Electrons at fillings 1/4, 4/11 and 3/5 of the n = 1 Landau level, between two metal gates

Spin-polarized electrons on the infinite plane are confined to the n = 1 Landau level, with ν particles per flux quantum. Lengths are in magnetic lengths ℓ, and energies in e²/ℓ. Metal planes lie at distance 3 on both sides. The pair potential is v(r) = Σⱼ (−1)ʲ/√(r² + 36j²), summed over all integers j, with transform v̂(k) = 2π tanh(3k)/k. The level's form factor is F = 1 − (1/2)x, with x = k². We bound ε, the least interaction energy per particle less the uniform mean field, in this projected model.

Bounds are rounded outwards: lower ones and their terms down, and upper ones (the trial states' energies) up. Gaps and percentages come from the printed numbers.

The guiding centres Rⱼ have a structure factor s = ⟨|Σⱼ exp(ik·Rⱼ)|²⟩/N ≥ 0, averaged over angles and without the mean density's peak. Write x = k² and [f] = ∫s f exp(−x/2) dx. A particle has on average aₘ = 2ν − 2(−1)ᵐ + [Lₘ] ≥ 0 partners of relative angular momentum m, with Laguerre's Lₘ(x). The statistics make aₘ = 0 for even m. Pairs of holes can't be negative in number either, so aₘ ≥ 8 − 4/ν for odd m. With U = (1 − (1/2)x)² v̂/(4π), ε = ε₀ + [U]/2, where ε₀ = −½∫U exp(−x/2) dx = −0.36490, rounded down. Since s ≥ 0, any W ≤ U has [W] ≤ [U]. A certificate is a W whose moment the constraints bound from below. Interval arithmetic proves each inequality for all x > 0.

Those are the pair constraints. For three-fermion operators O, ⟨O†O + OO†⟩ ≥ 0 gives matrix conditions on the same unknowns. T2 is for a pair with odd m and a hole with angular momentum j about it, up to some m + j. Its diagonal is aₘ/4 + [ψ] ≥ 1, where ψ = 2(i!/(i + l)!) xˡ Lᵢ⁽ˡ⁾(x)² exp(−x/2), i = min(m, j) and l = |m − j|. T1 is for three particles, up to some total angular momentum, and starts with 3a₁ + a₃ ≥ 16 − 16/(3ν).

ν = 1/4. Use T2 for m = 1 and j = 2, with ψ = x(2 − x)² exp(−x/2).
W = 0.0987L₀ + 0.00905L₁ + 0.0874L₂ + 0.0072L₃ + 0.0298ψ = 0.20235 − 0.20545x + 0.109x²/2 − 0.0072x³/6 + 0.0298ψ ≤ U

x | 0.5 | 1 | 2 | 4 | 7.1 | 10.9 | 15
U | 0.3865 | 0.1244 | 0 | 0.2500 | 1.220 | 2.999 | 5.454
W | 0.1392 | 0.0683 | −0.0002 | 0.2403 | 1.220 | 2.995 | 5.375

So [W] = 0.3695 − 0.4047ν + 0.0016a₁ + 0.0072a₃ + 0.0298(a₁/4 + [ψ] − 1), and ε ≥ −0.36490 + 0.13416 = −0.23074.

ν = 4/11. Use T2 for m = 1 and j = 2, with ψ = x(2 − x)² exp(−x/2). The optimum with pair constraints alone violates it, with a₁/4 + [ψ] = 0.737.
W = 0.096L₀ + 0.00775L₁ + 0.086L₂ + 0.007L₃ + 0.031ψ = 0.19675 − 0.20075x + 0.107x²/2 − 0.007x³/6 + 0.031ψ ≤ U

x | 0.5 | 1 | 2 | 4 | 6.4 | 12.2
U | 0.3865 | 0.1244 | 0 | 0.2500 | 0.9566 | 3.723
W | 0.1368 | 0.0671 | −0.0001 | 0.2422 | 0.9540 | 3.680

So [W] = 0.3655 − 0.3935ν + 0.007a₃ + 0.031(a₁/4 + [ψ] − 1), and ε ≥ −0.36490 + 0.11120 = −0.25370.

ν = 3/5. Use T2 for m = 1 and j = 2, with ψ = x(2 − x)² exp(−x/2). The optimum with pair constraints alone violates it, with a₁/4 + [ψ] = 0.804.
W = 0.1L₀ + 0.011L₁ + 0.087L₂ + 0.007L₃ + 0.032ψ = 0.205 − 0.206x + 0.108x²/2 − 0.007x³/6 + 0.032ψ ≤ U

x | 0.5 | 1 | 1.9 | 4 | 6.4 | 12.4
U | 0.3865 | 0.1244 | 0.0009 | 0.2500 | 0.9566 | 3.839
W | 0.1434 | 0.0712 | 0.0008 | 0.2396 | 0.9542 | 3.816

So [W] ≥ 0.13911 + 0.006(a₃ − 4/3) + 0.032(a₁/4 + [ψ] − 1) + 0.001(3a₁ + a₃ − 64/9), and ε ≥ −0.36490 + 0.06955 = −0.29535.

Upper bounds come from Hartree–Fock states. Uniform occupation gives νε₀, and each density wave adds its direct energy less its exchange. Laughlin's 1/p state has aₘ = 0 for m < p, so its energy is at most the largest that the constraints then allow. One crystal that converged poorly is left out.

State | ν = 1/4 | ν = 4/11 | ν = 3/5
uniform occupation | −0.0912 | −0.1326 | −0.2189
stripes | −0.1790 (period 5.1) | −0.2141 (period 5) | −0.2708 (period 5)
triangular Wigner crystal | −0.2000 | −0.2182 | −0.2708 (of holes)
triangular crystal of 2-particle bubbles | −0.1708 | −0.2198 | −0.2747 (of holes)
Laughlin fluid | −0.0112 (1/3 with quasiholes) | – | –
triangular crystal of 3-particle bubbles | – | −0.1954 | −0.2630 (of holes)
domains of Laughlin's 1/3 and 2/3 | – | −0.1174 | −0.1934

Optimized lower bounds follow, first from the pair constraints up to a given m, and last with one group of them left out.

Constraints | ν = 1/4 | ν = 4/11 | ν = 3/5 | Time
s ≥ 0 alone | −0.3649 | −0.3649 | −0.3649 | –
m ≤ 1 | −0.3649 | −0.3649 | −0.3649 | 0.02 s
m ≤ 3 | −0.2324 | −0.2574 | −0.2983 | 0.03 s
m ≤ 5 | −0.2266 | −0.2569 | −0.2981 | 0.07 s
m ≤ 7 | −0.2266 | −0.2565 | −0.2979 | 0.05 s
m ≤ 11 | −0.2261 | −0.2563 | −0.2977 | 0.07 s
m ≤ 15 | −0.2257 | −0.2562 | −0.2977 | 0.1 s
m ≤ 19 | −0.2256 | −0.2561 | −0.2977 | 0.1 s
pairs and T1 to 15 | −0.2256 | −0.2554 | −0.2957 | 0.3 s
pairs and T2 to 4 | −0.2256 | −0.2529 | −0.2949 | 0.2 s
pairs and T2 to 10 | −0.2238 | −0.2463 | −0.2904 | 0.4 s
pairs and T1 to 15 and T2 to 16 | −0.2197 | −0.2433 | −0.2885 | 1.5 s
m ≤ 19 without the statistics' zeros | −0.2261 | −0.2565 | −0.2979 | –
m ≤ 19 without aₘ ≥ 0 | −0.2455 | −0.2636 | −0.2977 | –
m ≤ 19 without hole pairs | – | – | −0.3010 | –

With gaps relative to the best trial state's gain over uniform occupation:
At ν = 1/4, −0.2197 ≤ ε ≤ −0.2000 (18%); T1 and T2 close 23% of the gap that pairs leave.
At ν = 4/11, −0.2433 ≤ ε ≤ −0.2198 (27%); T1 and T2 close 35% of the gap that pairs leave.
At ν = 3/5, −0.2885 ≤ ε ≤ −0.2747 (25%); T1 and T2 close 40% of the gap that pairs leave.

The first amplitudes at the relaxations' optima are uncertified, and 0 means under 0.0005.

m | 1 | 3 | 5 | 7
pseudopotential Vₘ | 0.220 | 0.136 | 0.0675 | 0.0405
ν = 1/4: aₘ with pair constraints | 0 | 0 | 0.60 | 5.27
with T1 and T2 | 0 | 0 | 2.31 | 1.06
in the best trial state | 0.06 | 0.54 | 1.42 | 1.78
ν = 4/11: aₘ with pair constraints | 0.36 | 0 | 5.07 | 1.58
with T1 and T2 | 0.83 | 0.03 | 2.93 | 1.66
in the best trial state | 1.07 | 0.58 | 1.37 | 1.85
ν = 3/5: aₘ with pair constraints | 1.76 | 1.33 | 4.77 | 2.48
with T1 and T2 | 2.01 | 1.50 | 3.32 | 2.52
in the best trial state | 2.09 | 1.91 | 2.45 | 2.71